The saturation field of the extended Hubbard model on the face-centred cubic lattice

Spin-½ electrons move on an infinite three-dimensional lattice. The bond vectors, in the lattice basis, are (1,0,0), (0,1,0), (0,0,1), (1,0,−1), (1,−1,0), (0,1,−1). Each site has twelve bonds.

  H = Σ_bonds [−t T_ij + V q_i q_j] + Σ_sites (U/2) q_i²,

with T_ij = Σ_σ (c†_iσ c_jσ + h.c.) and q_i = n_i − 1. Here t = 1, V = 3 and U = 4. There is n = 1 electron per site. A field adds −ω times the total Sᶻ. What is the least ω = ω_c at which the state with all spins up is a ground state?

Bounds are rounded outwards (lower ones down, upper ones up), and Lanczos's values of Δ up. Percentages come from the printed bounds.

A lower bound on ω_c. The polarized state cannot hop, and is an eigenstate of H with energy 0 per site. If one flipped spin changes H by Δ, a dilute gas of them wins for ω < −Δ. Apply S⁻_i, summed over the cells R with phase exp(ik·R) at k = (0, π, π). Lanczos's recursion from this state has the diagonal elements 0, 1, 52/19, ≈4.8334, ≈3.4237 and squared couplings 32, 76, 21388/361, ≈65.179. Numbers marked ≈ are rounded from exact fractions, which the later steps use. Two vectors give Δ = 0.5 − √(0.25 + 32) ≤ −5.1789, and further ones −9.0158, −10.3567 and −10.9495.
A larger basis has every configuration, up to translation, that H reaches in a few steps from a flip within one site. With 147 of them, the lowest Δ is about 0.000 at k = (0, 0, 0), −5.080 at (0, 0, π/2), −7.889 at (0, 0, π), −7.126 at (0, π/2, π/2), −10.944 at (0, π, π), −6.590 at (2π/3, 2π/3, 2π/3) and −10.927 at (π, π/2, −π/2). At k = (0, π, π) the proved bounds are:
steps | configurations | ω_c is at least
1 | 13 | 7.2705
2 | 55 | 10.0317
3 | 147 | 10.9440
4 | 309 | 11.3389
5 | 561 | 11.5442
The flip can also fall apart. A hole at k = (0, π, π) changes H by at most −2.0000, and a distant down electron at k = (0, 0, 0) by at most −10.0000, so ω_c ≥ 12, which is better.

An upper bound. Spread the terms of one cell of H − ωSᶻ − μ Σ q_i over equivalent places in a cluster operator h. The whole is then a positive sum of symmetric copies of h, so if all spins up is lowest in each, it is an exact ground state. The table has the least ω for which this was proved, with each type of term's total shared equally and with the shares optimized. Sites are named by position, so 100 is the site at (1,0,0).
row | sites | bonds | equal weights | optimized | excess over 12 | seconds
(a) | 000 001 | 1 | 44.845 | 44.845 | 274% | <0.1
(b) | 000 001 010 | 3 | 28.799 | 28.799 | 140% | <0.1
(c) | 000 001 010 100 | 6 | 22.509 | 22.509 | 88% | <0.1
(d) | 010 011 100 101 110 | 8 | 24.236 | 22.247 | 85% | 0.3
(e) | 001 002 010 011 101 | 8 | 23.753 | 21.012 | 75% | 0.4
(f) | 001 010 011 100 101 110 | 12 | 21.117 | 21.117 | 76% | 0.8
(g) | 011 012 021 101 110 111 | 11 | 22.483 | 19.568 | 63% | 1
(h) | 001 002 010 011 100 101 110 | 15 | 20.408 | 18.787 | 57% | 3
(i) | 011 012 020 021 101 110 111 | 14 | 21.474 | 18.557 | 55% | 2

Row (a), with sites numbered from 1 as listed, has bonds 12. At ω = 44.85 and μ = 0, take
  h = −6 T_12 + 2(q_1² + q_2²)/2 + 18 q_1 q_2 − 44.85(Sᶻ_1 + Sᶻ_2)/2.
All spins up has −22.425. With Sᶻ lower by ½, 1, 3/2, … the lowest levels exceed that by about 6.21, 0.003, 28.64, 44.85. So ω_c ≤ 44.85. The table's 44.845 has a separate certificate, not shown, with less rounded coefficients.

Row (b) has bonds 12 13 23. At ω = 28.8 and μ = 0, take
  h = −6(T_12 + T_13 + T_23)/3 + 2(q_1² + q_2² + q_3²)/3 + 18(q_1 q_2 + q_1 q_3 + q_2 q_3)/3 − 28.8(Sᶻ_1 + Sᶻ_2 + Sᶻ_3)/3.
All spins up has −14.4. The levels exceed that by about 1.47, 0.0005, 5.07, 9.60, 20.67, 28.80. So ω_c ≤ 28.8. The table's 28.799 has a separate certificate.

Row (e) has bonds 12 13 14 15 24 25 34 45. At ω = 21.02 and μ = −1.947, take
  h = −2.797(T_12 + T_15 + T_24 + T_45)/4 − 1.345(T_13 + T_34)/2 − 1.166 T_14 − 0.692 T_25 + 1.67(q_1² + q_4²)/2 + 1.049(q_2² + q_5²)/2 − 0.719 q_3² + 10.729(q_1 q_2 + q_1 q_5 + q_2 q_4 + q_4 q_5)/4 + 1.368(q_1 q_3 + q_3 q_4)/2 + 3.578 q_1 q_4 + 2.325 q_2 q_5 + 1.249(q_1 + q_4)/2 + 0.74(q_2 + q_5)/2 − 0.042 q_3 − 11.19(Sᶻ_1 + Sᶻ_4)/2 − 7.462(Sᶻ_2 + Sᶻ_5)/2 − 2.368 Sᶻ_3.
All spins up has −10.51. The levels exceed that by about 0.001, 0.001, 0.002, 1.66, 3.30, 5.25, 8.35, 10.81, 17.16, 21.02. So ω_c ≤ 21.02. The table's 21.012 has a separate certificate.

Row (g) has bonds 12 13 14 15 16 23 26 36 45 46 56. At ω = 19.57 and μ = −0.901, take
  h = −4.009(T_12 + T_13 + T_14 + T_15 + T_26 + T_36 + T_46 + T_56)/8 − 1.006 T_16 − 0.985(T_23 + T_45)/2 + 1.302(q_1² + q_6²)/2 + 0.698(q_2² + q_3² + q_4² + q_5²)/4 + 11.647(q_1 q_2 + q_1 q_3 + q_1 q_4 + q_1 q_5 + q_2 q_6 + q_3 q_6 + q_4 q_6 + q_5 q_6)/8 + 3.469 q_1 q_6 + 2.884(q_2 q_3 + q_4 q_5)/2 + 0.662(q_1 + q_6)/2 + 0.239(q_2 + q_3 + q_4 + q_5)/4 − 9.791(Sᶻ_1 + Sᶻ_6)/2 − 9.779(Sᶻ_2 + Sᶻ_3 + Sᶻ_4 + Sᶻ_5)/4.
All spins up has −9.785. The levels exceed that by about 0.10, 0.0003, 0.0004, 0.56, 1.69, 2.89, 4.69, 6.35, 8.76, 10.63, 16.09, 19.57. So ω_c ≤ 19.57. The table's 19.568 has a separate certificate.

Row (i) is best, and equal weights reach only 20.408. Result: 12 ≤ ω_c ≤ 18.557. So no larger complex can lie more than 6.557 per flip below the best of the trial states. The upper bound comes from row (i), by a separate certificate that is not shown.